Temple's bound for H₅⁴⁺ as an uneven chain

Nuclei 1–5, each of charge 1, are fixed on the z axis at 0, 1.5, 3.75, 5.25 and 7.5. An electron in ℝ³, at distances r₁, …, r₅ from them, has H = −½Δ − 1/r₁ − … − 1/r₅ in atomic units. We enclose its ground energy E from a trial function's mean ⟨H⟩ and variance σ².

Bounds are rounded outwards (lower ones down, upper ones up), and gaps come from the printed numbers. Each basis's ⟨H⟩ and Eckart's numerator are rounded up, and ρ and Eckart's denominator down.

The point group is C∞v, and no two sites are equivalent. The distances, which the sums use unrounded, are
site | to 1 | to 2 | to 3 | to 4 | to 5 | others' charge/distance, summed | ⟨H⟩ in its 1s orbital
1 | 0 | 1.5 | 3.75 | 5.25 | 7.5 | 1.26 | −1.67
2 | 1.5 | 0 | 2.25 | 3.75 | 6 | 1.54 | −1.94
3 | 3.75 | 2.25 | 0 | 1.5 | 3.75 | 1.64 | −2.04
4 | 5.25 | 3.75 | 1.5 | 0 | 2.25 | 1.57 | −1.97
5 | 7.5 | 6 | 3.75 | 2.25 | 0 | 1.01 | −1.49

The ground state has no node, so the group leaves it unchanged, and all trial functions below are invariant too. If ρ is at most the next level of that symmetry, then ⟨(H−E)(H−ρ)⟩ ≥ 0, so E ≥ ⟨H⟩ − σ²/(ρ − ⟨H⟩) once ⟨H⟩ < ρ. Birman–Schwinger with N Sturmian shells on each of the 5 sites and a bounded tail certifies these floors under the first three such levels:
N | lowest | second | third | time
2 | −3.01 | −2.98 | −2.75 | 80 ms
4 | −2.34 | −2.21 | −1.88 | 80 ms
6 | −2.23 | −2.05 | −1.70 | 90 ms
8 | −2.21 | −2.01 | −1.65 | 0.1 s
12 | −2.20 | −1.99 | −1.63 | 0.4 s
20 | −2.196 | −1.978 | −1.625 | 4.9 s
So take ρ = −1.98.

As a first trial function u, add up
2e^(−1.2r₁²);
5e^(−1.2r₂²);
2e^(−0.15r₃²) + 10e^(−1.2r₃²);
e^(−0.15r₄²) + 8e^(−1.2r₄²);
e^(−1.2r₅²).
With T = −½Δ and V = T − H, normalized u has ⟨T⟩ = 0.684, ⟨V⟩ = 2.815, ‖Tu‖² = 1.465, 2⟨Tu,Vu⟩ = 5.583 and ⟨V²⟩ = 9.320. So ⟨H⟩ is in [−2.132, −2.131] and σ² = ‖Hu‖² − ⟨H⟩² ≈ 1.465 − 5.583 + 9.320 − 4.542, from unrounded integrals, is at most 0.661, which gives E ≥ −2.132 − 0.661/0.151 ≥ −6.51.

Now give each site Gaussians with exponents 0.03×2.5ʲ, j = 0–31 for s, 1–10 for p, 1–6 for d and 2–4 for f, and keep their combinations of that symmetry; the interval integrals take 23 s. Temple uses the Ritz vector, and Lehmann's bound is Temple's maximized over the basis, which grows in j or in angular momentum, whichever gives the smaller σ². The split is the percentage of σ² within 0.1 of a site, from 0.1 to 1, and beyond 1 (uncertified).
basis | size | ⟨H⟩ | σ² ≤ | split | Temple | Lehmann | its gap/(−E)
s, j≤3 | 20 | −2.125 | 0.527 | 36/54/10 | −5.76 | −5.55 | 156%
s, j≤6 | 35 | −2.189 | 0.304 | 83/16/1 | −3.65 | −3.48 | 59%
s, j≤10 | 55 | −2.191 | 0.0691 | 80/17/3 | −2.52 | −2.50 | 14%
s, j≤15 | 80 | −2.1915 | 0.0198 | 33/55/12 | −2.286 | −2.273 | 3.7%
sp, j≤15 | 130 | −2.1937 | 0.00865 | 70/21/9 | −2.235 | −2.232 | 1.7%
sp, j≤20 | 155 | −2.1937 | 0.00323 | 21/56/23 | −2.209 | −2.207 | 0.61%
spd, j≤20 | 185 | −2.19410 | 0.000654 | 93/5/2 | −2.1972 | −2.1971 | 0.14%
spd, j≤25 | 210 | −2.194109 | 0.000113 | 58/32/10 | −2.19464 | −2.19457 | 0.021%
spd, j≤31 | 240 | −2.194109 | 5.58×10⁻⁵ | 16/65/19 | −2.19437 | −2.19431 | 0.0092%
spdf, j≤31 | 255 | −2.194109 | 4.50×10⁻⁵ | 16/64/20 | −2.19432 | −2.19427 | 0.0073%
In the last row Temple's bound is 4.50×10⁻⁵/0.214 ≈ 0.00021 under ⟨H⟩, and beats the Sturmian floor −2.196.

Raising the top exponent from 2.7×10⁶ to 2.7×10⁸ divides σ² by 5.8 and lifts Temple's bound by 0.0026, while the unrounded ⟨H⟩ moves by less than 10⁻⁹. A missing cusp costs variance in proportion to (charge × ψ)² at the site. The best ψ has |ψ| = 0.11 at {1}, |ψ| = 0.25 at {2}, |ψ| = 0.54 at {3}, |ψ| = 0.43 at {4} and |ψ| = 0.055 at {5}, which, counting every site, predicts shares of 2%, 11%, 53%, 33% and 1%; within 0.1 of the sites, the row spd, j≤20 has 2%, 12%, 51%, 34% and 1%.

Leaving out some of the 255 functions moves the two unrounded bounds as follows:
left out | ⟨H⟩ rises by | Lehmann falls by
j>10 | 7.5×10⁻⁶ | 0.25
exponents up to 0.075 | 1.6×10⁻⁶ | 1.6×10⁻⁵
p | 0.00020 | 0.0085
d | 0.00010 | 0.0046
f | 5.6×10⁻⁷ | 3.6×10⁻⁵
those on {1} | 0.00078 | 0.00044
those on {2} | 0.0051 | 0.0027
those on {3} | 0.022 | 0.17
those on {4} | 0.013 | 0.011
those on {5} | 0.00036 | 0.0019

The second level's floor from N = 4, −2.21, is under E itself and can't serve as ρ. With ρ = −2.05 from N = 6, Temple's last gap would be 0.00031 in place of 0.00021. Lehmann's method with two levels under ρ = −1.63 gives E ≥ −2.19418. Its floor for the second level of this symmetry, with the second Ritz value, puts that level in [−1.975700, −1.975607], which is [0.21840, 0.21858] above E. By Eckart's inequality, at most (⟨H⟩ − E)/(ρ − E) ≤ 7.1×10⁻⁵/0.214 ≤ 0.00034 of the last Ritz vector's squared norm lies outside the true state. Altogether −2.19418 ≤ E ≤ −2.194109.